Bose–Hubbard model on the honeycomb lattice at fixed chemical potential: moment bootstrap

Each site of the infinite honeycomb lattice holds any number of bosons, n = b†b. A site has 3 neighbours.
H = −Σ_⟨ij⟩ (b_i†b_j + h.c.) + (3/2) Σ n_i(n_i − 1) − Σ n_i.
Bound e, the lowest energy per site over all particle numbers.

Bounds and proved ranges are rounded outwards (lower ends down, upper ends up). Gaps come from the rounded bounds.

For a first lower bound, dropping (b_i − b_j)†(b_i − b_j) ≥ 0 from every bond leaves (3/2)n(n − 1) − 4n on each site. For n = 0, 1, 2, … this convex function starts 0, −4, −5, −3, 2, so e ≥ −5.

Trial states give the upper bounds −3.371 from a mean-field product with ⟨n⟩ = 1.59 and |⟨b⟩| = 1.20; −3.413 from a product of clusters of 4 sites.

The bootstrap works with the moments of a large periodic lattice's ground state, which stays a ground state when averaged over the space group, complex conjugation and the global phase. Let 1 be a neighbour of site 0, and average over the choices. Then
e = −⟨n⟩ + (3/2)⟨b†²b²⟩ − 3⟨b₀†b₁⟩.
Minimizing this under constraints that the ground state obeys gives a lower bound. For any operators O, the matrix ⟨O†O′⟩ is positive (positivity), and ⟨[H, O]⟩ = 0 (stationarity). As no O can lower the energy, the matrix G(O, O′) = ½⟨O†[H, O′] + O′†[H, O]⟩ is positive too (stability). For example,
G(b, b) = ⟨n⟩ − 3⟨b†²b²⟩ + 3⟨b₀†b₁⟩
G(b†, b†) = −1 + 5⟨n⟩ + 3⟨b†²b²⟩ − 3⟨b₀†b₁⟩
G(n, n) = 3⟨b₀†b₁⟩
G(b², b²) = −⟨b†²b²⟩ − 6⟨b†³b³⟩ + 6⟨b₀†²b₀b₁⟩
G(b†b², b†b²) = −2⟨b†²b²⟩ − 8⟨b†³b³⟩ − 3⟨b†⁴b⁴⟩ + 6⟨b₀†²b₀b₁⟩ + 3⟨b₀†³b₀²b₁⟩
G(b†², b†²) = 2 + 40⟨n⟩ + 37⟨b†²b²⟩ + 6⟨b†³b³⟩ − 12⟨b₀†b₁⟩ − 6⟨b₀†²b₀b₁⟩
G(b, b†b²) = −2⟨b†²b²⟩ − 3⟨b†³b³⟩ + 3⟨b₀†²b₀b₁⟩

The first rung is positivity for the operators 1, b₀², b₀³, and b, b† and n on site 0 and its 3 neighbours. Later rungs add stationarity and stability, which grow with the moments in use, and these groups of operators with their adjoints (not counting any that the first rung has):
hops (24 operators): b_i†b_j, n_j on bonds with an end within one step
far (30 operators): b within three steps
two-step (18 operators): b_i†b_k for two-step paths that contain site 0
cubics (104 operators): b_i, n_i b_i, n_i b_j, b_i†b_j² on the hops' bonds
pairs (37 operators): b_i², b_i b_j there
quartics (55 operators): b_i†²b_i², b_i†²b_i b_j, n_i n_j there
integers: ⟨O†(n₀ − m)(n₀ − m − 1)O′⟩ is positive, for m = 0…3 and O of degree 2 or less
Each dual certificate is checked in interval arithmetic. Its residual is controlled by a priori bounds ⟨b†ᵏbᵏ⟩ ≤ 2.4, 3.2, 4.2, 6.6, … for k = 1, 2, …, which follow from G(bᵏ, bᵏ) ≥ 0.

Each row keeps the earlier constraints. Where there was a choice, the first column shows the gap that each candidate would leave, and the best was taken. Gaps to −3.413 are relative to the size of the best trial state's hopping energy, which is 4.37.
gap if added | added | moments | largest matrix | e ≥ | gap | seconds (other candidates excluded)
– | first rung | 7 | 5 | −5.042 | 37% | 0.02
– | stationarity and stability | 11 | 5 | −5.042 | 37% | 0.02
hops 6.5%, far 37%, two-step 20%, cubics 12%, pairs 37%, quartics 30%, integers 36% | hops | 111 | 29 | −3.699 | 6.5% | 0.09
far 6.5%, two-step 5.5%, cubics 4.0%, pairs 5.1%, quartics 3.6%, integers 6.5% | quartics | 316 | 84 | −3.571 | 3.6% | 0.4
far 3.6%, two-step 3.2%, cubics 3.0%, pairs 3.6%, integers 3.4% | cubics | 1182 | 84 | −3.546 | 3.0% | 4
far 2.9%, two-step 2.9%, pairs 3.0%, integers 3.0% | two-step | 1360 | 102 | −3.538 | 2.9% | 5
far 2.6%, pairs 2.9%, integers 2.9% | far | 1470 | 102 | −3.528 | 2.6% | 7
pairs 2.6%, integers 2.6% | integers | 1560 | 102 | −3.528 | 2.6% | 12
– | pairs | 1641 | 102 | −3.528 | 2.6% | 10
The last rung has 117 stationarity equations. Its gap is 4.3% without stability, 4.0%* without quartics, 3.2% without hops, 3.1% without cubics, 2.9% without far, 2.8% without two-step, 2.7% without stationarity and still 2.6% without integers or without pairs. An asterisk means that the solver stalled short of the optimum, and the entry is the best that was certified with those constraints or some of them.

Some optimal moments of the first and last rungs follow. They are uncertified, and quantities at an optimum use their unrounded values. Extremizing a moment on the last rung, with the energy held below the best trial state's, proves a range for it. A dash marks a first-rung moment that isn't in e, or a range that wasn't calculated.
moment | first rung | last rung | proved range
⟨n⟩ | 1.83 | 1.62 | 1.51 to 1.69
⟨b†²b²⟩ | 1.53 | 1.70 | 1.46 to 1.87
⟨b₀†b₁⟩ | 1.83 | 1.49 | 1.36 to 1.54
⟨n₀n₁⟩ | – | 2.477 | –
⟨b†³b³⟩ | – | 1.086 | –
At the last optimum, G(b, b†b²)² ≤ G(b, b) G(b†b², b†b²) reads 0.898² ≤ 0.971 × 2.79. The density is strictly between 1 and 2, which excludes a Mott insulator of integer filling. In all, −3.528 ≤ e ≤ −3.413. Fitted to the last rung's moments, the operator A ≈ b₀ + 0.41n₀b₀ − 0.48 Σ_j b_j + 0.034n₀ Σ_j b_j − 0.066 Σ_j n_j b_j has ⟨A†A⟩ = 0.0023 before rounding, against 1.6 for its first term alone, so its square is a nearly tight constraint.

With stationarity, stability, hops, quartics and cubics added, at other chemical potentials:
coefficient of Σ n | e ≥ | trial state's e | ⟨n⟩
1/2 | −1.512 | −1.412 | 0.94 to 1.17
−1/4 | −2.43 | −2.31 | 1.21 to 1.44
−7/4 | −4.86 | −4.71 | 1.75 to 1.96
−5/2 | −6.37 | −6.21 | 2.01 to 2.22